A Landau-level droplet of seven spin-polarized fermions at L = 68 with second-level Coulomb repulsion: bounds from smaller clusters

Seven spin-polarized fermions in the plane are restricted to one Landau level, with orbitals of angular momentum 0, 1, 2, … and total angular momentum L = 68, which leaves 13,534 states. A pair of relative angular momentum m (odd) has the energy V_m = [(2m − 1)!!/(2m)!!] (8m − 3)(8m − 11)/[16(2m − 1)(2m − 3)], which is 1/r in the n = 1 level, scaled. Bound the least interaction energy E.

Bounds are rounded outwards (lower ones down, upper ones up), the certificate's constant down, and the first term of each S(x) up. Gaps come from the printed numbers.

The energy is Σ V_m n_m, where n_m ≥ 0 is the mean number of pairs with that m, so conditions on the n_m bound it from below. The m of the 21 pairs sum to 7/2 times the part of L that isn't in the centre of mass, so Σ m n_m ≤ 7·68/2 = 238, a mean m ≤ 34/3. The optimum, on the convex hull of V_m, is n₁₁ = 17.5 and n₁₃ = 3.5, with V₁₁ ≈ 0.1724 and V₁₃ ≈ 0.1582, so E ≥ 17.5·0.1724 + 3.5·0.1582 → 3.57.

The guiding-centre structure factor at wave number √x is a mean square. Averaged over directions, that says S(x) = 3.5 exp(x/2) + Σ n_m L_m(x) ≥ 0, with Laguerre's L_m. With the first term rounded up, that optimum has S(0.3) ≈ 4.07 + 17.5·(−0.465) + 3.5·(−0.460) ≈ −5.7. Imposing it at 19 points up to x = 5 gives 4.16, at n₅ ≈ 6.12, n₇ ≈ 7.63, n₂₁ ≈ 6.37 and n₂₃ ≈ 0.879 (rounded afterwards). The rounded certificate is V_m ≥ 0.3239 − 0.00882 m + 0.105 L_m(0.3) + 0.0272 L_m(0.4) for m = 1, 3, …, 67, so E ≥ 21·0.3239 − 0.00882·238 − 0.105·4.07 − 0.0272·4.28 ≥ 4.15. The unrounded certificate, which isn't printed, proves the stronger 4.16.

Clusters give another bound. Let e_k(M) be the least energy of k particles with angular momentum M. Any k of the seven have the same energy per pair as the whole, and a mean internal M ≤ 68(k − 1)/6, so the lower convex hull of e_k over all M ≤ 68 bounds that energy. Only M near the mean are listed, but the hull also takes in the others, bounded by diagonalization or by the hull for k − 1.
k = 3, mean M ≤ 68/3: for M = 18 to 27, e₃ ≥ 0.5885, 0.5885, 0.5809, 0.5409, 0.5409, 0.5348, 0.5034, 0.5034, 0.4984, 0.4728. The hull rests on M = 21 and 24, so E ≥ (21/3)·[(4/9)·0.5409 + (5/9)·0.5034] ≥ 3.64.
k = 4, mean M ≤ 34: for M = 29 to 39, e₄ ≥ 1.2495, 1.1779, 1.1779, 1.1636, 1.1516, 1.0976, 1.0976, 1.0859, 1.0767, 1.0321, 1.0321. The hull rests on M = 34, so E ≥ (21/6)·1.0976 ≥ 3.84.

From above, the best single configuration, in the orbitals 0, 8, 10, 11, 12, 13, 14, has n₁, n₃, …, n₁₅ ≈ 1.55, 2.39, 3.45, 2.85, 1.58, 1.06, 0.99, 0.98 and, from all its unrounded n_m, E ≤ 4.66. Diagonalization gives 0.40, 2.56, 3.95, 2.85, 1.79, 1.29, 1.12, 1.07 and E ≤ 4.40.
bound | largest matrix | E ≥ | gap/4.40 | time
pairs | 1 | 3.57 | 19% | –
pairs and S(x) | 1 | 4.16 | 5.5% | 50 ms
k = 3 | 61 | 3.64 | 17% | 20 ms
k = 4 | 672 | 3.84 | 13% | 0.4 s

For L = 65 to 70, the best of these methods, rerun at each L, put E in [4.26, 4.51], [4.22, 4.47], [4.19, 4.44], [4.16, 4.40], [4.13, 4.32], [4.10, 4.32].